A Delsarte–Yudin test of the axes through an eigenspace embedding of the block graph of a Steiner system S(2, 3, 33) as a ground state of 1/r⁶ on ℝP³¹

N = 176 undirected axes in ℝ³² act as classical particles. Two at an angle θ have the distance r = sin θ. The energy E sums 1/r⁶ over all 15400 pairs, and E₀ is its minimum. The candidate is the axes through the vertices of the block graph of a Steiner system S(2, 3, 33), which is distance-regular with intersection array {45, 26; 1, 9}, projected on the eigenspace 12 of its adjacency matrix and normalized.

Bounds are rounded outwards (lower ones down, upper ones up). Unlike other decimals, differences from a bound (also as percentages) use its printed value.

A vertex has 45, 130 others at graph distances 1, 2. The eigenvalue equation for the inner products t_i at distance i reads 45t₁ = 12, 1 + 18t₁ + 26t₂ = 12t₁, so they are 4/15, −1/10. Their squares sum to 11/2 over all vertices, which confirms the dimension 176/(11/2) = 32. For axes these inner products are squared.

With t = cos²θ, a pair has f(t) = 1/(1 − t)³. The zonal polynomials of ℝP³¹ are P₁ = (32t − 1)/31, P₂ = (408t² − 68t + 1)/341, P₃ = (3648t³ − 1368t² + 108t − 1)/2387, … Decimals are calculated from unrounded values, and then rounded.
t | partners n | f | P₁ | P₂ | P₃
1/100 | 130 | 1.03061 | −17/775 | 41/38750 | −151/6781250
16/225 | 45 | 1.2477 | 287/6975 | −2719/523125 | 0.00044998
So E/N = ½ Σ n f = 95.063. The candidate's structure factors S_k = 1 + Σ n P_k are S₁ = 0, S₂ = 2101/2325, S₃ = 4807/4725, so it's a 1-design. Any configuration's S_k are sums of squares, and for h = Σ c_k P_k,
2E/N = 176c₀ − h(1) + Σ n (f − h) + Σ_(k≥1) c_k S_k.
A bound needs h ≤ f and c₁, c₂, … ≥ 0.

Interpolating f at its own 1/100, 1/100, 16/225, 16/225 gives Newton coefficients 1.03061, 3.12306, 7.02407, 12.8745, and h = 1.11487 + 4.26333 P₁ + 8.92535 P₂ + 8.42422 P₃. It proves E₀/N ≥ 86.744, and misses the candidate by (c₂S₂ + c₃S₃)/2 ≈ 8.32.

With S₁ = 0 the 175 partners have the mean t = 9/350, so Jensen's inequality suggests a tangent nearby. At t = 1/39, f = 59319/54872 and f′ = 3.32847, so the tangent is h = 1.09971 + 3.22446 P₁. The slack f − h = (1521/2085136)(t − 1/39)²(8971 − 12090t + 4563t²)/(1 − t)³ is nonnegative on [0, 1). Hence E₀/N ≥ (176c₀ − h(1))/2 ≈ (176 × 1.09971 − 59319/13718)/2, and
94.612 ≤ E₀/N ≤ 95.063.

These bounds differ by 0.451, which is 18% of the 2.56 saved over random positions. Of the slack, 23.5% comes from t = 1/100 and 76.5% from t = 16/225.